Raising a lower bound with T1 and T2 operators, a few at a time: 6 electrons in 5 orbitals of malononitrile

Malononitrile (C₃H₂N₂, SMILES N#CCC#N, with its heavy atoms numbered from the left). Bond lengths in Å: N1–C2 1.14; C2–C3 1.45. We keep 6 electrons in 5 localized RHF/6-31G orbitals, and freeze the other 28. Filled in the mean field: 1 = σ(C2–C3), 2 = sp(N1), 3 = π(N1–C2). Empty: 4 = π*(N1–C2), 5 = σ*(C2–C3).

Let a_p and b_p remove an up and a down electron from orbital p, and E_pq = a_p†a_q + b_p†b_q. Then H = Σ h_pq E_pq + ½ Σ (pq|rs) (E_pq E_rs − δ_qr E_ps) is defined by these rounded integrals, with h_pq = h_qp and (pq|rs) = (qp|rs) = (rs|pq). Any others are set to zero. That can drop small repulsion integrals, apart from their mean field, which we add to h. With that and the rounding, this H is only a model of the active space. Energies are in millihartree.
h11 = −2843, h22 = −2820, h33 = −2705, h44 = −2378, h55 = −1729, h12 = 29, h15 = −262, h25 = −42, h34 = −115
(11|11) = 707, (11|22) = 245, (11|33) = 378, (11|44) = 426, (11|55) = 660, (22|22) = 768, (22|33) = 485, (22|44) = 503, (22|55) = 241, (33|33) = 524, (33|44) = 530, (33|55) = 365, (44|44) = 561, (44|55) = 412, (55|55) = 670
(13|13) = 21, (14|14) = 32, (15|15) = 153, (23|23) = 43, (24|24) = 57, (25|25) = 3, (34|34) = 159, (35|35) = 13, (45|45) = 26
(11|12) = 8, (11|15) = 24, (11|25) = −12, (11|34) = −121, (22|12) = −4, (22|15) = 43, (22|25) = 33, (22|34) = 172, (33|12) = −6, (33|15) = 83, (33|25) = 13, (33|34) = 34, (44|12) = −5, (44|15) = 95, (44|25) = 13, (44|34) = 20, (55|12) = 8, (55|15) = −8, (55|25) = −12, (55|34) = −113
(12|15) = −7, (13|14) = −25, (13|23) = −3, (13|24) = 4, (13|35) = 15, (13|45) = −22, (14|24) = −11, (14|35) = −19, (14|45) = 27, (15|25) = 7, (15|34) = −37, (23|24) = 46, (23|45) = 3, (24|35) = 6, (24|45) = −5, (25|34) = 13, (35|45) = −18

E₀ is the lowest energy of this finite-basis H for 6 electrons with total spin 0. ⟨H⟩ is linear in the moments γ_pq = ⟨E_pq⟩ and Γ(pq|rs) = ⟨E_pq E_rs⟩ − δ_qr γ_ps, the spin-free one- and two-electron reduced density matrices (RDMs). As H is real, we can take the state to be real, with γ_pq = γ_qp and Γ(pq|rs) = Γ(rs|pq) = Γ(qp|sr). Minimizing ⟨H⟩ over all values of the moments that meet a chosen set of necessary conditions is a semidefinite program, and gives a lower bound (the variational 2-RDM method, or bootstrap).

Our operators are the excitations E_pq, the triplet excitations M_pq = √6 b_p†a_q, the singlet pairs S_pq = b_q a_p + b_p a_q, the triplet pairs T_pq = √6 a_q a_p, the hole pairs S† and T†, and c_p = √2 a_p and c†. The square roots only clear fractions. Averaging a state over all directions of its spin leaves γ and Γ unchanged, so we always do so, for trial states too. Then γ and Γ determine the averages of our operators' products, through ⟨a_p†a_q⟩ = γ_pq/2, ⟨a_p†b_r†b_s a_q⟩ = [2Γ(pq|rs) + Γ(ps|rq)]/6 and ⟨a_p†a_r†a_s a_q⟩ = [Γ(pq|rs) − Γ(ps|rq)]/6, and the same with a and b exchanged.

The N-representability conditions that we impose are:
- Sum rules, two for the number of electrons and one for the total spin: Σ γ_pp = 6, Σ_r Γ(pq|rr) = 5γ_pq and Σ_r Γ(pr|rq) = −γ_pq.
- The square O†O has ⟨O†O⟩ ≥ 0 for every real combination O of the operators in a chosen basis, so that their moment matrix ⟨A†B⟩ is positive semidefinite. It has a block for each type of operator, and the constant 1 counts as type E. Complete blocks give the P (S, T), Q (S†, T†) and G (E, M) conditions.

For a cubic operator O, the three-body terms cancel in the anticommutator {O†, O} = O†O + OO†, which we take as its square. So ⟨{O†, O}⟩ ≥ 0 is one more condition on the same moments (Erdahl). Cubic operators in the basis get blocks of their own, with entries ⟨{A†, B}⟩. The blocks Ec and Ma hold the products E_pq c_r (spin 1/2) and M_pq a_r (spin 3/2), and if complete they give the T2 condition. Sc and Ta hold S_pq c_r (spin 1/2) and T_pq a_r (spin 3/2), and give T1. Not all are independent, as S_pq c_r + S_qr c_p + S_rp c_q = 0. As in the T2′ condition, block Ec can also take linear operators L′ and L″, through ⟨(O + L′)†(O + L′) + (O + L″)(O + L″)†⟩ ≥ 0. We still write this as ⟨{O†, O}⟩, counting L′ and L″ among O's terms and marking them, as in c1′ and c1″.

This H is small enough to diagonalize, so we do that first. To make a trial state, we take the main kets of the exact lowest state, and optimize and round their amplitudes. This trial state, which we don't normalize, gives an upper bound. In its kets, pq creates the singlet pair a_p†b_q† + a_q†b_p†, and pp creates a_p†b_p†.
ψ = 1000|11 22 33⟩ − 168|11 22 44⟩ − 71|22 33 55⟩ − 38|11 33 44⟩ − 19|13 22 45⟩ − 13|22 33 44⟩ + 13|22 44 55⟩ − 8|12 33 44⟩ − 7|11 22 34⟩ − 7|11 25 34⟩ − 4|11 22 55⟩ − 4|11 24 35⟩ + 4|12 33 55⟩ − 3|11 25 33⟩ + 3|15 22 34⟩ + 3|33 44 55⟩ + 2|15 33 44⟩
Its energy is U ≈ −10476.095, and its correlation energy, counted from its first ket, is 43. The orbitals hold 1.99, 2.00, 1.94, 0.06 and 0.01 electrons. By the gap we mean U minus the lower bound, and by a gain or loss a rise or fall of the lower bound. We also use E₀ to judge our progress and decide when to stop.

We start with every linear and quadratic operator in the basis. The bound is then −10477.811.

At each step we look for single operators or small groups that would rule out the current minimizer, and shortlist them, mainly by cheap estimates that use ψ. We try each candidate by solving again, and keep the one that raises the bound most per operator. Those that we show or work through are picked afterwards: the winner, and a sample that favours large gains and violations. Choices are made before rounding, and ties or very near ties are broken arbitrarily. Gains, losses and computed bounds follow from the rounded gaps, so a very small gain or loss shows as zero. Moments, matrix entries, weights and other diagnostics are each rounded from unrounded values, so they can disagree in the last digits, or show as zero when small. Numbers are computed in floating point unless they are called proved. Proved bounds are rounded outwards, and the windows between them come from the printed numbers, as do percentages. By the minimizer we mean the optimal moments, taken near their analytic centre if they aren't unique.

In tables, O combines the new operators, and perhaps some already in the basis, so that its square has a negative average at the minimizer.

Steps 1 to 9, showing only what we keep:
step | gap | add | O | ⟨{O†, O}⟩ | in ψ | gain
1 | 1.716 | E13c5, E31c5, E45c5 | E31c5 − 0.3 E45c5 − 0.1 E13c5 | −0.0063 | 0.0019 | 0.725
2 | 0.991 | E41c1 | E31c5 − 0.3 E45c5 − 0.1 E13c5 + 0.03 E41c1 | −0.0014 | 0.0014 | 0.244
3 | 0.747 | E35c1 | E35c1 + 0.1 E45c5 | −0.00083 | 0.0012 | 0.092
4 | 0.655 | E15c3 | E35c1 + 0.3 E31c5 + 0.1 E13c5 + 0.1 E15c3 | −0.00079 | 0.00052 | 0.066
5 | 0.589 | E23c5 | E31c5 − 0.2 E45c5 − 0.1 E13c5 + 0.08 E23c5 + 0.03 E41c1 | −0.00053 | 0.00086 | 0.066
6 | 0.523 | E41c2 | E31c5 − 0.24 E45c5 − 0.09 E13c5 + 0.04 E23c5 + 0.03 E41c1 − 0.01 E41c2 | −0.00024 | 0.00064 | 0.043
7 | 0.480 | E45c1 | E31c5 − 0.25 E45c5 + 0.2 E45c1 − 0.09 E13c5 + 0.026 E41c1 − 0.008 E41c2 | −0.000050 | 0.0010 | 0.028
8 | 0.452 | E35c2 | E35c1 + 0.3 E35c2 + 0.1 E13c5 + 0.1 E15c3 + 0.1 E45c5 | −0.00044 | 0.00062 | 0.030
9 | 0.422 | E31c1 | (no short one found with round coefficients and a sizeable violation) | – | – | 0.021

The dual solution is a certificate: it writes ⟨H⟩ as the bound plus nonnegative terms, such as weighted squares. A term's slack is its value in ψ, so the slacks add up to the gap and show where the bound, or ψ, falls short. In a tight certificate, an operator's square can therefore have a large weight only if the operator nearly annihilates ψ. A certificate's split into squares isn't unique, so squares that we quote in different places can come from different splits.

Step 10. The gap is 0.401. We try 35 candidates, and show 7.
Slack in each block or other part of the certificate, leaving out any that rounds to zero: E 0.135, M 0.060, S 0.033, S† 0.048, T† 0.011, Ec 0.114.
Terms with most slack, taking at most one from each block: the square of E31c5 − 0.24 E45c5 + 0.23 E45c1 − 0.08 E13c5 + … with weight 189 has 0.10; the square of E34 − 0.55 E55 − 0.54 E11 + 1.02 + … with weight 193 has 0.09.
add | O | ⟨{O†, O}⟩ | in ψ | gain
E23c1 | (no short one found with round coefficients and a sizeable violation) | – | – | 0.020
E25c3 | E35c2 + 0.2 E23c5 + 0.2 E25c3 − 0.02 E41c2 | −0.0018 | 0.0011 | 0.018
E32c5 | E32c5 − 0.4 E35c2 − 0.3 E23c5 + 0.05 E13c5 + 0.01 E41c2 | −0.00075 | 0.0041 | 0.003
M11a3, M43a4 | M11a3 + 0.4 M43a4 | −0.00094 | 0.00076 | 0.011
M21a3, M31a2 | M21a3 + 0.2 M31a2 | −0.0032 | 0.0012 | 0.006
M44a5 | M44a5 | −0.00012 | 0.00049 | 0.000
S14c5, S55c3 | S14c5 + 0.06 S55c3 | −0.00052 | 0.00030 | 0.006
We keep E23c1, which takes two electrons from σ(C2–C3) and π(N1–C2) and puts one into sp(N1). Since E23c1 puts an electron into the nearly full sp(N1), and its adjoint puts an electron into the nearly full σ(C2–C3), both nearly annihilate ψ, and its square averages to only 0.0085 there. The new certificate has E23c1 in the square of E31c5 + 0.29 E45c1 − 0.26 E45c5 + 0.11 E23c1 − 0.07 E31c1 + …, with weight 175, and its cross terms with E23c1 supply −2.8 of the coefficient −6 of Γ(13|23) in ⟨H⟩.

Step 11. The gap is 0.381. We try 34 candidates, and show 7.
The minimizer has Γ(44|55) = 0.0060 (0.0025 in ψ). For A = M44a5,
⟨{A†, A}⟩ = 3γ44 − 3Γ(44|44) − Γ(44|55) − 2Γ(45|54) = −0.00015
So O = A has ⟨{O†, O}⟩ = −0.00015, against 0.00049 in ψ.
Adding M44a5 gains 0.000.
Other candidates:
add | O | ⟨{O†, O}⟩ | in ψ | gain
E42c1 | (no short one found with round coefficients and a sizeable violation) | – | – | 0.014
E25c3 | E35c2 + 0.23 E23c5 + 0.23 E25c3 − 0.02 E41c2 | −0.00070 | 0.0010 | 0.014
M11a5, M44a5 | M44a5 − 0.3 M11a5 | −0.00079 | 0.00051 | 0.007
M21a3, M31a2 | M21a3 + 0.2 M31a2 | −0.0014 | 0.0012 | 0.001
M33a5, M44a5 | M44a5 + 0.2 M33a5 | −0.00051 | 0.00023 | 0.008
S14c5, S55c3 | S14c5 + 0.06 S55c3 | −0.00054 | 0.00030 | 0.007
We keep E42c1, which takes two electrons from σ(C2–C3) and sp(N1) and puts one into π*(N1–C2).

Step 12. The gap is 0.367. We try 33 candidates, and show 4.
The minimizer has Γ(44|55) = 0.0057 (0.0025 in ψ) and Γ(11|44) = 0.1134 (0.1168 in ψ). For A = M44a5, B = M11a5 and C = M41a4,
⟨{A†, A}⟩ = 3γ44 − 3Γ(44|44) − Γ(44|55) − 2Γ(45|54) = −0.0001
⟨{A†, B}⟩ = −Γ(11|44) − 2Γ(14|41) = 0.0017, ⟨{B†, B}⟩ = 3γ11 − 3Γ(11|11) − Γ(11|55) − 2Γ(15|51) = 0.0041
⟨{A†, C}⟩ = 2Γ(14|45) + Γ(15|44) = −0.0012, ⟨{B†, C}⟩ = −2Γ(14|45) − Γ(15|44) = 0.0012, ⟨{C†, C}⟩ = 3γ44 − Γ(11|44) − 2Γ(14|41) − 3Γ(44|44) = 0.007
So O = A − 0.4B + 0.2C has ⟨{O†, O}⟩ = −0.0012, against 0.00053 in ψ.
Adding M11a5, M41a4 and M44a5 gains 0.013, and separately they gain 0.000, 0.000 and 0.001.
Other candidates:
add | O | ⟨{O†, O}⟩ | in ψ | gain
E25c3 | E35c2 + 0.23 E23c5 + 0.2 E25c3 − 0.02 E41c2 | −0.00072 | 0.0011 | 0.014
E32c5 | E32c5 − 0.23 E23c5 + 0.02 E41c2 + 0.02 E42c1 | −0.00049 | 0.0015 | 0.003
S14c5, S15c4 | S14c5 − 0.5 S15c4 | −0.00087 | 0.00017 | 0.006
We keep E25c3, which takes two electrons from π(N1–C2) and σ*(C2–C3) and puts one into sp(N1). Since E25c3 puts an electron into the nearly full sp(N1), and its adjoint puts an electron into the nearly full π(N1–C2), both nearly annihilate ψ, and its square averages to only 0.11 there. The new certificate has E25c3 in the square of E35c1 + 0.81 E31c5 + 0.14 E45c1 − 0.06 E25c3 + …, with weight 109, and its cross terms with E25c3 supply 1.9 of the coefficient 8 of Γ(13|24) in ⟨H⟩.

Step 13. The gap is 0.353. We try 32 candidates, and show 9.
(a) The minimizer has Γ(11|44) = 0.1147 (0.1168 in ψ). For A = E14c1, B = E11c4, C = E15c3 and D = E13c5,
⟨{A†, A}⟩ = 2γ11 − Γ(11|11) + Γ(11|44) + 2Γ(14|41) = 1.98763
⟨{A†, B}⟩ = −γ11 − Γ(11|11) = −3.97330, ⟨{B†, B}⟩ = 2γ11 + 2Γ(11|11) = 7.9466
⟨{A†, C}⟩ = Γ(13|45) = 0.0194, ⟨{B†, C}⟩ = Γ(15|43) = −0.0122, ⟨{C†, C}⟩ = 2γ11 − Γ(11|33) + 2Γ(15|51) + Γ(33|55) = 0.130
⟨{A†, D}⟩ = Γ(15|43) = −0.0122, ⟨{B†, D}⟩ = Γ(13|45) = 0.0194, ⟨{C†, D}⟩ = −γ11 − Γ(13|31) − Γ(15|51) + Γ(35|53) = −0.068, ⟨{D†, D}⟩ = 2γ11 − Γ(11|55) + 2Γ(13|31) + Γ(33|55) = 0.13
So O = A + 0.5B − 0.1C − 0.05D has ⟨{O†, O}⟩ = −0.00049, against 0.00061 in ψ.
Adding E11c4 and E14c1 gains 0.054, and separately they gain 0.000 and 0.000.
(b) The minimizer has Γ(11|44) = 0.1147 (0.1168 in ψ). For A = M11a3, B = M43a4 and C = M21a3,
⟨{A†, A}⟩ = 3γ11 − 3Γ(11|11) − Γ(11|33) − 2Γ(13|31) = −0.0001
⟨{A†, B}⟩ = Γ(11|44) + 2Γ(14|41) = −0.0016, ⟨{B†, B}⟩ = 3γ44 − Γ(33|44) − 2Γ(34|43) − 3Γ(44|44) = 0.003
⟨{A†, C}⟩ = 3γ12 − 3Γ(11|12) − 2Γ(12|33) − Γ(13|32) = −0.0019, ⟨{B†, C}⟩ = Γ(12|44) + 2Γ(14|42) = 0.001, ⟨{C†, C}⟩ = 3γ22 − 2Γ(11|22) + Γ(11|33) − Γ(12|21) − Γ(13|31) − 2Γ(22|33) − Γ(23|32) = 0.009
So O = A + 0.3B + 0.2C has ⟨{O†, O}⟩ = −0.0011, against 0.00029 in ψ.
Adding M11a3, M21a3 and M43a4 gains 0.020, and separately they gain 0.000, 0.000 and 0.000.
Gains from other candidates: E11c4, E14c1 and E41c5 → 0.059; E11c4 and E33c4 → 0.023; E14c2 → 0.005; E35c5 → 0.010; E41c5 → 0.008; E43c3 → 0.006; E44c4 → 0.010.
We keep E11c4 and E14c1. To see why E14c1 and E11c4 go together, note that (E14c1)†|11 22 33⟩ = −0.5 (E11c4)†|11 22 33⟩. So this ket of ψ is annihilated by the adjoint of E14c1 + 0.5 E11c4. Its square averages to 0.002 in ψ, against 2.0 for E14c1 alone. The new certificate has E11c4 in the square of E31c5 + 0.61 E14c1 + 0.47 E35c1 + 0.31 E11c4 + …, with weight 79, and its cross terms with E11c4 supply −23 of the coefficient −38 of Γ(14|53) in ⟨H⟩.

Step 14. The gap is 0.299. We try 44 candidates, and show 3.
Slack by part: E 0.111, M 0.030, S 0.011, S† 0.027, T† 0.003, Ec 0.117.
Terms with most slack: the square of E31c5 + 0.31 E45c1 + 0.26 E14c1 − 0.25 E45c5 + … with weight 175 has 0.10; the square of E34 − 0.4 E11 − 0.4 E55 + 0.79 + … with weight 255 has 0.08.
The minimizer has Γ(25|52) = −0.0110 (−0.0117 in ψ; coefficient 3 in ⟨H⟩, counting every term with this moment). For A = M22a5, B = M23a4 and C = M32a4,
⟨{A†, A}⟩ = 3γ22 − 3Γ(22|22) − Γ(22|55) − 2Γ(25|52) = 0.00010
⟨{A†, B}⟩ = Γ(23|54) − Γ(24|53) = −0.00177, ⟨{B†, B}⟩ = 3γ22 − 2Γ(22|33) − 2Γ(22|44) − Γ(23|32) − Γ(24|42) + Γ(33|44) − Γ(34|43) = 0.0112
⟨{A†, C}⟩ = −2Γ(23|45) − Γ(25|43) = 0.0028, ⟨{B†, C}⟩ = −3Γ(23|23) = −0.0383, ⟨{C†, C}⟩ = 3γ33 − 2Γ(22|33) + Γ(22|44) − Γ(23|32) − Γ(24|42) − 2Γ(33|44) − Γ(34|43) = 0.165
So O = A + 0.4B + 0.08C has ⟨{O†, O}⟩ = −0.00047, against 0.00017 in ψ.
Adding M22a5, M23a4 and M32a4 gains 0.006, though none of them helps alone.
Other candidates:
add | O | ⟨{O†, O}⟩ | in ψ | gain
E34c3 | (no short one found with round coefficients and a sizeable violation) | – | – | 0.018
E51c3 | E35c1 + 0.9 E14c1 + 0.45 E11c4 + 0.4 E31c5 + 0.2 E35c2 + 0.01 E51c3 | −0.00020 | 0.00029 | 0.016
We keep E34c3, which takes two electrons from π(N1–C2) and π*(N1–C2) and puts one into π(N1–C2).

Step 15. The gap is 0.281. We try 41 candidates, and show 3.
The minimizer has Γ(44|55) = 0.0045 (0.0025 in ψ). For A = M43a4, B = M41a5 and C = M51a4,
⟨{A†, A}⟩ = 3γ44 − Γ(33|44) − 2Γ(34|43) − 3Γ(44|44) = 0.00387
⟨{A†, B}⟩ = Γ(13|54) − Γ(14|53) = 0.00243, ⟨{B†, B}⟩ = 3γ44 − 2Γ(11|44) + Γ(11|55) − Γ(14|41) − Γ(15|51) − 2Γ(44|55) − Γ(45|54) = 0.0022
⟨{A†, C}⟩ = −2Γ(13|45) − Γ(15|43) = −0.0266, ⟨{B†, C}⟩ = −3Γ(45|45) = −0.0078, ⟨{C†, C}⟩ = 3γ55 + Γ(11|44) − 2Γ(11|55) − Γ(14|41) − Γ(15|51) − 2Γ(44|55) − Γ(45|54) = 0.196
So O = A − 0.6B + 0.1C has ⟨{O†, O}⟩ = −0.00068, against 0.00033 in ψ.
Adding M41a5, M43a4 and M51a4 gains 0.008, though none of them helps alone.
Other candidates:
add | O | ⟨{O†, O}⟩ | in ψ | gain
E51c3 | E35c1 + 0.86 E14c1 + 0.43 E11c4 + 0.4 E31c5 + 0.2 E35c2 + 0.01 E51c3 | −0.00016 | 0.00026 | 0.016
M22a5, M23a4, M32a4 | M22a5 + 0.4 M23a4 + 0.08 M32a4 | −0.00045 | 0.00017 | 0.006
We keep E51c3, which takes two electrons from σ(C2–C3) and π(N1–C2) and puts one into σ*(C2–C3).

Step 16. The gap is 0.265. We try 41 candidates, and show 3.
The minimizer has Γ(25|52) = −0.0109 (−0.0117 in ψ; coefficient 3 in ⟨H⟩). For A = M22a5 and B = M12a5,
⟨{A†, A}⟩ = 3γ22 − 3Γ(22|22) − Γ(22|55) − 2Γ(25|52) = 0.00008
⟨{A†, B}⟩ = 3γ12 − 3Γ(12|22) − 2Γ(12|55) − Γ(15|52) = 0.0036, ⟨{B†, B}⟩ = 3γ11 − 2Γ(11|22) − 2Γ(11|55) − Γ(12|21) − Γ(15|51) + Γ(22|55) − Γ(25|52) = 0.038
So O = A − 0.1B has ⟨{O†, O}⟩ = −0.00026, against 0.00046 in ψ.
Adding M12a5 and M22a5 gains 0.002, though neither helps alone.
Other candidates:
add | O | ⟨{O†, O}⟩ | in ψ | gain
E35c5 | (no short one found with round coefficients and a sizeable violation) | – | – | 0.016
M12a5, M22a5, M23a4 | M22a5 + 0.2 M23a4 − 0.1 M12a5 | −0.00055 | 0.00016 | 0.007
We keep E35c5, which takes two electrons from σ*(C2–C3) and puts one into π(N1–C2).

Step 17. The gap is 0.249. We try 37 candidates, and show 3.
The minimizer has Γ(25|52) = −0.0111 (−0.0117 in ψ; coefficient 3 in ⟨H⟩). For A = M22a5, B = M12a5 and C = M23a4,
⟨{A†, A}⟩ = 3γ22 − 3Γ(22|22) − Γ(22|55) − 2Γ(25|52) = 0.00013
⟨{A†, B}⟩ = 3γ12 − 3Γ(12|22) − 2Γ(12|55) − Γ(15|52) = 0.0036, ⟨{B†, B}⟩ = 3γ11 − 2Γ(11|22) − 2Γ(11|55) − Γ(12|21) − Γ(15|51) + Γ(22|55) − Γ(25|52) = 0.039
⟨{A†, C}⟩ = Γ(23|54) − Γ(24|53) = −0.0017, ⟨{B†, C}⟩ = 0, ⟨{C†, C}⟩ = 3γ22 − 2Γ(22|33) − 2Γ(22|44) − Γ(23|32) − Γ(24|42) + Γ(33|44) − Γ(34|43) = 0.011
So O = A − 0.1B + 0.1C has ⟨{O†, O}⟩ = −0.00043, against 0.00020 in ψ.
Adding M12a5, M22a5 and M23a4 gains 0.003, though none of them helps alone.
Other candidates:
add | O | ⟨{O†, O}⟩ | in ψ | gain
E15c4 | (no short one found with round coefficients and a sizeable violation) | – | – | 0.008
M12a5, M22a5, M32a4 | M22a5 − 0.1 M12a5 − 0.04 M32a4 | −0.00038 | 0.00024 | 0.002
We keep E15c4, which takes two electrons from π*(N1–C2) and σ*(C2–C3) and puts one into σ(C2–C3).

Step 18. The gap is 0.241. We try 37 candidates, and show 3.
add | O | ⟨{O†, O}⟩ | in ψ | gain
E14c5 | E45c1 + 0.3 E23c1 − 0.2 E31c1 + 0.03 E35c5 − 0.015 E14c5 − 0.015 E15c4 | −0.00026 | 0.00032 | 0.025
M12a5, M22a5, M23a4 | M22a5 − 0.1 M12a5 + 0.1 M23a4 | −0.00037 | 0.00020 | 0.002
M12a5, M22a5, M32a4 | M22a5 − 0.1 M12a5 − 0.04 M32a4 | −0.00032 | 0.00024 | 0.002
We keep E14c5, which takes two electrons from π*(N1–C2) and σ*(C2–C3) and puts one into σ(C2–C3).

Step 19. The gap is 0.216. We try 37 candidates, and show 1.
Terms with most slack: the square of E34 − 0.35 E11 − 0.35 E55 + 0.72 + … with weight 260 has 0.07; the square of E31c5 + 0.54 E45c1 − 0.27 E45c5 + 0.25 E14c1 + … with weight 132 has 0.05.
add | O | ⟨{O†, O}⟩ | in ψ | gain
E41c5 | (no short one found with round coefficients and a sizeable violation) | – | – | 0.009
We keep E41c5, which takes two electrons from σ(C2–C3) and σ*(C2–C3) and puts one into π*(N1–C2). The new certificate has E41c5 in the square of E31c5 + 0.76 E45c1 + 0.65 E35c1 + 0.33 E41c5 + …, with weight 111, and its cross terms with E41c5 supply 56 of the coefficient 153 of Γ(15|51) in ⟨H⟩.

Step 20. The gap is 0.207. We try 37 candidates, and show 1.
Slack by part: E 0.093, M 0.018, S 0.009, S† 0.013, T† 0.005, Ec 0.069.
add | O | ⟨{O†, O}⟩ | in ψ | gain
E25c4 | (no short one found with round coefficients and a sizeable violation) | – | – | 0.007
We keep E25c4, which takes two electrons from π*(N1–C2) and σ*(C2–C3) and puts one into sp(N1).

Step 21. The gap is 0.200. We try 40 candidates, and show 7.
Gains from some candidates: E11c3, E34c4 and c3″ → 0.013; E24c2 → 0.004; E32c5 → 0.003; E34c4, c3′ and c3″ → 0.014; E52c3 → 0.001; E53c1 → 0.002; M21a2, M21a5 and M32a3 → 0.000.
A larger group can help where its members can't. So when progress is slow, we may also add many of a block's operators at once, and repeatedly drop those that the certificate needs least. Of the groups along the way that are small enough for one step (never over 14) and keep over 15% of the gain that the pruning starts with, we take the one that gains most per operator. Blocks that are hardly violated or lack fewer than four operators are left out. A dash means that the operators added gain too little to be worth pruning, or that pruning left no such group. In block Ec the pruning starts from only 64 of the missing operators.
block | lowest eigenvalue if complete | missing operators | gain from all | group left by pruning | its gain | per operator
Ec | −0.0010 | 112 | 0.162 | E22c3, E33c3, E33c4, E34c4, E44c3, c3′ | 0.024 | 0.0040
Ma | −0.00076 | 50 | 0.123 | – | – | –
Sc | −0.00064 | 50 | 0.059 | – | – | –
We keep E34c4, c3′ and c3″.

At step 12 we also tried adding many operators at once and pruning them, but got no better small group. With 26 operators added, the bound is −10476.281 and the gap is 0.186. We stop here to keep the program small.

Gains from completing one block: Ec → 0.148; Ma → 0.109; Sc → 0.054; Ta → 0.000.
Completing every cubic block would leave a gap of 0.038.

The sum-of-squares certificate for the conditions that we chose, rounded to rational numbers and verified in exact arithmetic, proves E₀ ≥ −10476.281. These are some of its main squares:
weight | operator | slack
238 | E34 − 0.25 E11 − 0.23 E55 + 0.55 + … | 0.048
168 | S11† + 0.13 S33† + 0.07 S55† − 0.06 S34† + … | 0.005
149 | E31c5 + 0.79 E45c1 + 0.45 E41c5 + 0.34 E35c1 + … | 0.044
123 | E35c1 + 0.23 c3″ − 0.12 E14c1 + 0.09 E45c1 + … | 0.009
99 | c3″ + 0.58 E14c1 + 0.29 E11c4 + 0.26 E45c1 + … | 0.009
30 | E14c1 + 0.5 E11c4 − 0.25 E45c1 + 0.19 E35c2 + … | 0.004
Note that S11†|22 33 55⟩ = S55†|11 22 33⟩. These kets have amplitudes −71 and 1000 in ψ, so they cancel in S11† + 0.071 S55†. Its square averages to 0.00066 in ψ, against 0.021 for S11† alone.

With the trial state, we have proved −10476.281 ≤ E₀ ≤ −10476.095, a window of 0.186, or 0.43% of ψ's correlation energy. Our earlier diagonalization gave E₀ ≈ −10476.129, so the lower bound is off by 0.152 and the upper by 0.034.